A renormalized lower bound for a spin-½ chain with XX, XZ and Z terms

Each site n ∈ ℤ has a spin ½, with Pauli matrices Xₙ, Yₙ, Zₙ, and

H = Σₙ [XₙXₙ₊₁ − 0.5 XₙZₙ₊₁ − 1.5 Zₙ].

Bound the ground-state energy per site, e, by consistent marginals that a matrix-product tensor compresses.

Bounds are rounded outwards (lower ones down, upper ones up). Gaps come from the printed numbers.

Take the matrix-product state with A(↑) = [[10, 0], [0, −3]] and A(↓) = [[1, −4], [4, −1]]. On the entries 11, 12, 22 of a symmetric M, its transfer map M → ΣAMAᵀ is [[101, −8, 16], [4, −47, 4], [16, −8, 10]], with leading eigenvalue 103.45. Contracting with the left and right fixed points [[0.856, −0.027], [−0.027, 0.144]] and [[0.856, 0.027], [0.027, 0.144]] (shown rounded) gives ⟨XₙXₙ₊₁⟩ = −0.2874, ⟨XₙZₙ₊₁⟩ = 0.1921 and ⟨Zₙ⟩ = 0.8894, so e ≤ −1.7175. Bond dimension χ = 16 gives e ≤ −1.720759. The best product state found has −1.601525, which puts the correlation energy at about 0.119234. Gaps to −1.720759, in brackets below, are fractions of that.

Minimizing the energy over density matrices of a window whose left and right marginals agree gives e ≥ −1.871 on 2 sites (126%), −1.769 on 3 (40%), −1.741 on 4 (17%), −1.7299 on 5 (7.7%), −1.7256 on 6 (4.1%) and −1.7230 on 7 (1.9%), the last in 3 s.

Beyond six sites, keep only ω = (1⊗W⊗1)ρ(1⊗W⊗1)ᵀ, of side 4χ², where W sends the inner spins to the product of their matrices: ↑↑ → [[100, 0], [0, 9]], ↑↓ → [[10, −40], [−12, 3]], ↓↑ → [[10, 12], [40, 3]], ↓↓ → [[−15, 0], [0, −15]], and so on. If R and L multiply in one more spin's matrix on the right and on the left, the next length's ω′ ⪰ 0 has tr_right ω′ = (1⊗R)ω(1⊗R)ᵀ and tr_left ω′ = (L⊗1)ω(L⊗1)ᵀ. The true state meets all these conditions whatever the tensor, so each entry below is a lower bound on e. A column ends when it stalls, closes the gap or grows costly.

sites | side of ρ | the tensor above | a χ = 3 tensor with energy −1.720753 | a χ = 4 tensor with energy −1.720759
8 | 256 | −1.7222 (1.2%), 0.4 s | −1.7222 (1.2%), 0.8 s | −1.7222 (1.2%), 4 s
12 | 4096 | −1.72099 (0.19%), 0.5 s | −1.72092 (0.14%), 2 s | −1.72092 (0.14%), 14 s
16 | 65536 | −1.72089 (0.11%), 0.6 s | −1.720783 (0.020%), 3 s | −1.720782 (0.019%), 26 s
24 | 2²⁴ | −1.72088 (0.10%), 1 s | −1.720763 (0.0034%), 5 s | −1.720761 (0.0017%), 49 s
32 | 2³² | −1.72088 (0.10%), 2 s | −1.720762 (0.0025%), 7 s | not run

Compression leaves a gap of 0.000002 at best in this table, 1121 times smaller than the 0.002241 of seven full sites. A random χ = 2 tensor gives −1.72117 (0.34%) on 12 sites. Altogether −1.720761 ≤ e ≤ −1.720759. The lower bound comes from the table's entry for 24 sites and χ = 4, and the upper from the state with χ = 16, by separate certificates that are not printed.

uncertified mean | optimum on 24 sites, χ = 4 | a trial state of large χ
XₙXₙ₊₁ | −0.3361 | −0.3361
XₙZₙ₊₁ | 0.1907 | 0.1907
Zₙ | 0.8595 | 0.8596